Weighted clusters for a compass-type model on a partly bond-decorated ruby lattice, K = (−0.6, −1)

Spins 1/2 with Pauli matrices σ = (X, Y, Z) sit on the infinite ruby lattice with an extra site on each bond of one kind. Its 2D cell has twelve sites (A1 to A6, B1 to B6), and B6(0,−1) is B6 shifted by (0,−1) cells. Each cell's 18 bonds form two symmetry classes:
class 1, K₁ = −0.6: x-bonds A1–A2, A1–A6, A2–A6, A3–A4, A3–A5, A4–A5 (original bonds, making triangles)
class 2, K₂ = −1: y-bonds A1–B1, A1–B3, A2–B2, A2–B4, A6–B5, A6–B6; z-bonds A3–B2, A3–B6(0,−1), A4–B1, A4–B5(−1,0), A5–B3(0,−1), A5–B4(−1,0) (making dodecagons)
H = Σ K σᵞᵢσᵞⱼ counts each bond once. Here γ is the bond's own axis. Bound the ground-state energy per site, e.

Bounds are rounded outwards (lower ones down, upper ones up). Gaps and percentages come from the printed numbers.

Let k₁, k₂ be the means of ⟨σᵞσᵞ⟩ over each class. Then e = −0.3 k₁ − k₂. A symmetry that permutes the bonds' axes permutes X, Y and Z with them, by a rotation that includes time reversal if the permutation is odd. A site's half of its bonds splits by axis into anticommuting sums, with norms (0.6, 1) at A1 and (0.5, 0.5) at B1. Their squares add, so e ≥ −(1/2)√(0.6² + 1²) − (1/2)√(0.5² + 0.5²) ≥ −0.9367.

Any state bounds e from above. These repeat a unit along the given cell vectors, perhaps with commuting or disjoint gates on top, so that interval arithmetic can evaluate them on the infinite lattice.
optimized unit | repeated by | e ≤
twelve unentangled spins | (1,0) (0,1) | −0.7071
twelve spins with 18 commuting gates exp(−iθSᶻSᶻ), one a bond, in local axes | (1,0) (0,1) | −0.7455
one 12-site cluster | (1,0) (0,1) | −0.7697
one 12-site cluster joined by two 4-site gates | (1,0) (0,1) | −0.7862

For Anderson's cluster bound, spread one cell's total couplings, −3.6 for k₁ and −12 for k₂, over the matching terms in a cluster, to make an operator W. Averaged over its symmetry copies, ⟨W⟩ = 12e in the ground state, so e ≥ λ/12 for its lowest eigenvalue λ. The weights can be tuned, and other terms added with weights that cancel over equivalent places, since neither changes that average. These are six of 50 clusters tried with tuned weights, each the best trade-off of bound and simplicity in its size range, except IV, picked as a weaker contrast:
I, B1 with its two neighbours and two further sites: B1, A1, A4, A2, A3
II, A1 with its four neighbours and two further sites: A1, A2, A6, B1, B3, A4, A5(0,1)
III, A1 with its four neighbours and four further sites: A1, A2, A6, B1, B3, A4, A5(0,1), A3, A3(0,1)
IV, a class-1 triangle with its six neighbours: A1, A2, A6, B1, B2, B3, B4, B5, B6
V, A1 with its four neighbours and six further sites: A1, A2, A6, B1, B3, B2, B6, A4, A5(0,1), A3, A3(0,1)
VI, A1 with its four neighbours and eight further sites: A1, A2, A6, B1, B3, B2, B6, A4, A5(0,1), B4, B5, A3, A3(0,1)

The table has certified lower bounds on e, with the number of free weights in brackets. The gap is from a row's best bound to the best trial state's energy, relative to that energy's magnitude, 0.7862.
cluster | sites | bonds by class | equal weights | tuned weights | added pair terms | added four-site terms | gap | seconds
I | 5 | 2+2 | −0.8729 | none free | −0.8729 (3) | −0.8729 (6) | 11% | <0.1
II | 7 | 3+4 | −0.9352 | −0.8401 (2) | −0.8401 (8) | none free | 6.9% | 0.2
III | 9 | 5+4 | −0.8874 | −0.8336 (3) | −0.8336 (23) | not run | 6.0% | 0.2
IV | 9 | 3+6 | −1.0259 | none free | −1.0259 (1) | none free | 30% | 0.1
V | 11 | 5+8 | −0.8321 | −0.8244 (5) | −0.8244 (39) | not run | 4.9% | 1
VI | 13 | 5+10 | −0.8595 | −0.8218 (6) | not run | not run | 4.5% | 11
On VI, tuned weights close 51% of the gap from −0.8595. The 7 sites of II beat the 9 of IV by 0.1858.

Number the sites of V from 1 to 11. Each row's terms share its weight evenly.
for | terms | equal weight | mean in a ground state of that W | tuned weight
k₁ | 1–2, 1–3 | −1.44 | 0.577 | −2.7
k₁ | 2–3 | −0.72 | 0.661 | 0.1
k₁ | 8–10, 9–11 | −1.44 | 0.399 | −1
k₂ | 1–4, 1–5 | −3 | 0.586 | −4.9
k₂ | 2–6, 3–7 | −3 | 0.570 | −2.1
k₂ | 4–8, 5–9 | −3 | 0.768 | −3.4
k₂ | 6–10, 7–11 | −3 | 0.777 | −1.6
Equal weights let k₂ be 0.570 on 2–6 but 0.777 on the equivalent 6–10. Tuning gives these two terms the weights −1.1 and −0.80, and both means become 0.679 in a mixture of the tuned W's lowest states. With these rounded weights, interval Cholesky factorization proves W ≥ −9.8928, so e ≥ −0.8244.

The best lower bound is the table's entry for VI with tuned weights, whose certificate isn't printed. So −0.8218 ≤ e ≤ −0.7862, which is 0.0791 to 0.1147 below the unentangled state's −0.7071. Diagonalizing 12 sites with periods (1,0) (0,1) gives an uncertified −0.7993.
uncertified mean | optimum of cluster VI | best trial state | difference × coefficient in e
k₁ | 0.4883 | 0.4015 | 0.0260
k₂ | 0.6752 | 0.6658 | 0.0094
The last column adds up to 0.0354, which differs from cluster VI's gap of 0.0356 owing to rounding.

Retuning cluster V, without added terms, at other values of K₁ gives these bounds, beside its uncertified means:
K₁ | e ≥ | k₁ | k₂
−1.2 | −0.9933 | 0.64 | 0.61
−1 | −0.9321 | 0.59 | 0.64
−0.8 | −0.8756 | 0.54 | 0.66
−0.4 | −0.7789 | 0.43 | 0.69
−0.2 | −0.7395 | 0.36 | 0.70
0.2 | −0.7232 | −0.19 | 0.70
Used as a trial state at another K₁, the original ground state has energy e + (0.5 k₁)(K₁ + 0.6), which can't be below that row's bound. Since e ≤ −0.7862, K₁ = −0.2 gives k₁ ≥ (−0.7395 + 0.7862)/0.2 ≥ 0.233 and K₁ = −1.2 gives k₁ ≤ (−0.9933 + 0.7862)/(−0.3) ≤ 0.691.